Error bounds on the dipole moment μ_z of GaAs

GaAs has a bond of 2.19 Å, with z pointing from Ga to As. Ĥ is the Coulomb Hamiltonian of 8 electrons (56 more are frozen) in 8 orbitals: 13σ² 14σ² 7π⁴ of Hartree–Fock (RHF) in cc-pVTZ, and the 4 virtual combinations closest to the STO-3G space. Its rounded integrals define a finite-basis problem, not the continuum one. Energies are in mEh, with totals counted from E(RHF) = −4157.444 Eh. The Fock levels are 13σ −730 (75% on As), 14σ −429 (67% on Ga), 7π −285 (75% on As), 15σ −32 (55% on Ga), 8π 125 (76% on Ga) and 16σ 394 (54% on Ga). Percentages are uncertified weights of orbitals on atoms and, below, of vectors in excitations i → a of the RHF determinant (only the largest are listed).

ψ is the lowest of 492 ¹A₁ states (in C₂v), and A is the dipole moment μ_z, Σqz over all charges q, about the centre of nuclear charge (in D). Operators are projected on these states. Atomic orbitals are the valence STO-3G functions, projected on the active orbitals and Löwdin-orthogonalized. Enclose ⟨A⟩ in ψ from the means E, a and standard deviations σ, Δ of Ĥ, A in trial states φ: Ritz vectors in the Hartree–Fock determinant's Krylov spaces. A sharp floor under the second level may be used. Bounds are rounded outwards. Widths are taken from the printed bounds; other table entries, intermediate steps and diagnostics use unrounded values.

As an exception, ratios quoted in the text come from the printed numbers. Bounds on sin θ are rounded up, and the worst-case cos θ down.

The one-electron matrix of A has the rounded eigenvalues −8.25, −4.79 (×2), −2.53, 2.91, 5.12 (×2), 9.38, and the frozen electrons add 9.13. Filling the unrounded ones from either end with 4 pairs gives A₋ = −31.7 ≤ A ≤ A₊ = 54.2. Shell by shell, RHF gives 9.126 (frozen electrons) − 2×3.012 (13σ) + 2×2.005 (14σ) − 4×2.720 (7π) ≈ −3.77. The determinant's Δ² = 2×5.88² (14σ → 15σ) + 4×4.03² (7π → 8π) + 2×1.08² (13σ → 15σ) + … ≈ 11.7², and its σ² = 246² is 26% 14σ 7π → 15σ 8π, 23% 7π² → 8π² and 12% 14σ² → 15σ². The second ¹A₁ level (90% 7π² → 15σ²), rounded down, is β = −4. A verified Cholesky factorization of Ĥ − β plus a rank-one term proves that only ψ lies below it (this step needs the whole matrix, and is not timed below).

Write ψ = φ cos θ + χ sin θ, with χ ⊥ φ. Any admixture of levels above β adds to the spread of φ's energy, so (Temple, Eckart) tan θ ≤ σ/(β − E), which for Krylov 4 is 59.48/(−4 + 78.9): at worst, sin θ = 0.622 and cos θ = 0.7830. If B ⪰ 0 has mean b in φ, Cauchy–Schwarz gives ⟨B⟩ ≥ ⟨ψ|B|φ⟩²/b ≥ (b cos θ − Δ sin θ)²/b for a positive bracket (Weinhold). Here a = −3.12 and Δ = 8.383. For B = A + 31.7 the bracket is 28.58×0.7830 − 8.383×0.622 = 17.16, so ⟨A⟩ ≥ −31.7 + 17.16²/28.58 ≈ −21.4. For B = 54.2 − A the bracket is 57.32×0.7830 − 8.383×0.622 = 39.67, so ⟨A⟩ ≤ 54.2 − 39.67²/57.32 ≈ 26.8.

The same steps for each trial state, with the milliseconds taken to find it, give:
φ | dimension | ms | E | σ | a | Δ | sin θ ≤ | lower | upper
RHF | 1 | <0.1 | 0.0 | 246 | −3.771 | 11.7 | no bound, as E > β | – | –
Krylov 2 | 2 | 0.5 | −63.6 | 132 | −3.46 | 9.46 | 0.912 | −31.4 | 50.3
Krylov 4 | 4 | 0.9 | −78.9 | 59.5 | −3.12 | 8.38 | 0.622 | −21.4 | 26.8
Krylov 6 | 6 | 1 | −82.1 | 40.7 | −2.85 | 8.25 | 0.462 | −15.3 | 15.9
Krylov 8 | 8 | 2 | −83.7 | 16.9 | −2.65 | 8.35 | 0.208 | −7.2 | 3.2
Krylov 12 | 12 | 2 | −84.0 | 5.06 | −2.75 | 8.39 | 0.0632 | −4.0 | −1.4
Krylov 16 | 16 | 3 | −84.0 | 1.18 | −2.79 | 8.39 | 0.0147 | −3.05 | −2.53
Krylov 24 | 24 | 4 | −84.0 | 0.0609 | −2.777 | 8.39 | 0.000761 | −2.790 | −2.764

The RHF value, −3.7707, is first excluded by Krylov 16, and Krylov 24 proves that correlation in this space raises ⟨A⟩ by 0.980 to 1.007 D. ⟨A⟩ is negative, as Krylov 12 is the first to prove, so that the As end is the negative one. The width at Krylov 24 is 2.6% of 0.994, the distance from RHF's −3.771 to the uncertified true −2.777.

Diagonalization (uncertified) gives E₀ = −84.02 and ⟨A⟩ = −2.7775, and locates the slack. For some of the trial states, the table compares the bound on sin θ that an exact E₀ would allow with the true value, and then shows what the error χ is made of and how much it changes ⟨A⟩:
φ | E − E₀ | Eckart's √((E − E₀)/(β − E₀)) | true sin θ | χ | unsigned cosine of χ and (A − a)φ | linear term, sin 2θ ⟨χ, Aφ⟩ | ⟨A⟩ − a
Krylov 4 | 5.1 | 0.26 | 0.15 | 46% doubles | 0.11 | 0.27 | 0.34
Krylov 6 | 2.0 | 0.16 | 0.088 | 47% singles | 0.030 | 0.043 | 0.070
Krylov 8 | 0.36 | 0.068 | 0.039 | 45% singles | 0.20 | −0.13 | −0.13
Krylov 12 | 0.033 | 0.021 | 0.013 | 85% doubles | 0.11 | −0.023 | −0.023
Krylov 16 | 0.0038 | 0.0070 | 0.0055 | 85% doubles | 0.16 | 0.015 | 0.015

At Krylov 6, the bound on sin θ is 5.2 times the truth: it allows for an error only 80.0 above E₀, while the root-mean-square excitation is 461.

With Krylov 24's sin θ ≤ 0.000761, other observables are bounded too:
observable | range | RHF | a | Δ | lower | upper
valence population of As, the number of electrons in its atomic orbitals | [0, 8] | 5.1956 | 5.0827 | 0.825 | 5.0814 | 5.0840
mean square charge of As, (n − 5)², where n counts the electrons in its valence atomic orbitals | [0, 25] | 1.1859 | 0.6872 | 0.960 | 0.6856 | 0.6887

Varying Ga–As, with new orbitals, Krylov 24 gives:
Ga–As | β − E | σ | sin θ ≤ | range | a | Δ | lower | upper
1.90 Å | 152 | 0.0120 | 7.90×10⁻⁵ | [−28.3, 49.1] | −2.3235 | 8.10 | −2.3248 | −2.3221
2.19 Å | 80 | 0.0609 | 0.000761 | [−31.7, 54.2] | −2.777 | 8.39 | −2.790 | −2.764
2.60 Å | 26 | 0.310 | 0.0119 | [−36.5, 62.5] | −3.49 | 8.72 | −3.70 | −3.27
3.00 Å | 14 | 0.879 | 0.0625 | [−42, 72] | −4.5 | 9.09 | −5.9 | −3.1
3.50 Å | 25 | 0.694 | 0.0278 | [−49, 84] | −6.3 | 9.78 | −6.9 | −5.6

So ⟨A⟩ falls at each step up to 2.60 Å.